Sums of squares for a spin-½ chain with XIZ, ZIX and XX terms

Each site n ∈ ℤ has a spin ½, with Pauli matrices Xₙ, Yₙ, Zₙ, and

H = Σₙ [−XₙZₙ₊₂ − ZₙXₙ₊₂ + 0.25 XₙXₙ₊₁].

Bound the ground-state energy per site, e, by writing H as a constant plus squares.

Bounds are rounded outwards (lower ones down, upper ones up). Gaps come from the printed numbers.

Term by term, e ≥ −2.25. Anticommuting terms do better, with a term shared among its translates where that helps: (−0.5X₁Z₃ − 0.5X₃Z₅)² = 0.5 and (−0.5Z₁X₃ − 0.5Z₃X₅)² = 0.5, which leaves 0.25X₁X₂, so e ≥ −√0.5 − 0.25 − √0.5 ≥ −1.665.

A square A†A has a nonnegative mean, and a Pauli string's lies in [−1, 1]. Write ≃ for equality once summed over translates.
A = 11 + iY₁ + X₂X₃ − 7Z₁X₃ − 7Z₃X₅ has A†A = 221 − 14Z₁X₂ + 22X₂X₃ − 14X₁X₃ − 154Z₁X₃ − 154Z₃X₅ ≃ 221 + 22X₁X₂ − 14Z₁X₂ − 14X₁X₃ − 308Z₁X₃.
B = 8 + X₃X₄ − 6X₁Z₃ − 5X₃Z₅ has B†B = 126 + 16X₃X₄ − 10X₄Z₅ − 96X₁Z₃ − 80X₃Z₅ ≃ 126 + 16X₁X₂ − 10X₁Z₂ − 176X₁Z₃.
C = 1 − iY₂ + X₁X₂ + X₂X₃ has C†C = 4 + 2X₁X₂ + 2X₁Z₂ + 2X₂X₃ + 2Z₂X₃ + 2X₁X₃ ≃ 4 + 4X₁X₂ + 2X₁Z₂ + 2Z₁X₂ + 2X₁X₃.
The summand of H is then ≃ 0.00325 A†A + 0.0057 B†B + 0.022 C†C − 1.52445 − 0.0007 X₁X₂ + 0.013 X₁Z₂ + 0.0015 Z₁X₂ + 0.0015 X₁X₃ + 0.0032 X₁Z₃ + 0.001 Z₁X₃, so e ≥ −1.54535, after subtracting the sizes of the leftover strings.

Matrix-product states of bond dimension χ give e ≤ −1.231 (χ = 2), −1.333 (χ = 4), −1.338 (χ = 8) and −1.339 (χ = 16 to 32). From its unrounded means, the best has ⟨A†A⟩ = 21.9, ⟨B†B⟩ = 13.44 and ⟨C†C⟩ = 1.74. With their weights these contribute 0.071 + 0.077 + 0.038 = 0.186 to its excess of about 0.206 over −1.54535, and the leftover strings the rest. The best product state found has −1.133, which puts the correlation energy at about 0.206. Gaps to −1.339 below are fractions of that.

A semidefinite program finds the best squares built from all strings, of limited length, in a window of sites, with leftover terms of H bounded by their size:

most factors | most sites spanned | window | strings | e ≥ | gap | time
1 | 1 | 4 | 13 | −2.131 | 384% | 0.01 s
1 | 1 | 12 | 37 | −2.131 | 384% | 0.02 s
2 | 2 | 4 | 40 | −2.008 | 325% | 0.01 s
2 | 2 | 10 | 112 | −2.006 | 324% | 0.1 s
2 | 3 | 6 | 100 | −1.454 | 56% | 0.09 s
3 | 3 | 4 | 112 | −2.008 | 325% | 0.06 s
3 | 3 | 6 | 208 | −1.447 | 52% | 0.5 s
2 | 3 | 10 | 184 | −1.410 | 34% | 0.6 s
3 | 3 | 8 | 304 | −1.437 | 48% | 3 s
3 | 4 | 6 | 397 | −1.437 | 48% | 3 s

So −1.410 ≤ e ≤ −1.339. The lower bound comes from the row (2, 3, 10), by a separate certificate that is not printed.

uncertified mean | best row's optimum | trial state
XₙZₙ₊₂ | 0.669 | 0.625
ZₙXₙ₊₂ | 0.669 | 0.625
XₙXₙ₊₁ | −0.287 | −0.360
XₙZₙ₊₁ | −0.236 | −0.317
ZₙXₙ₊₁ | −0.236 | −0.317
XₙXₙ₊₂ | 0.118 | 0.226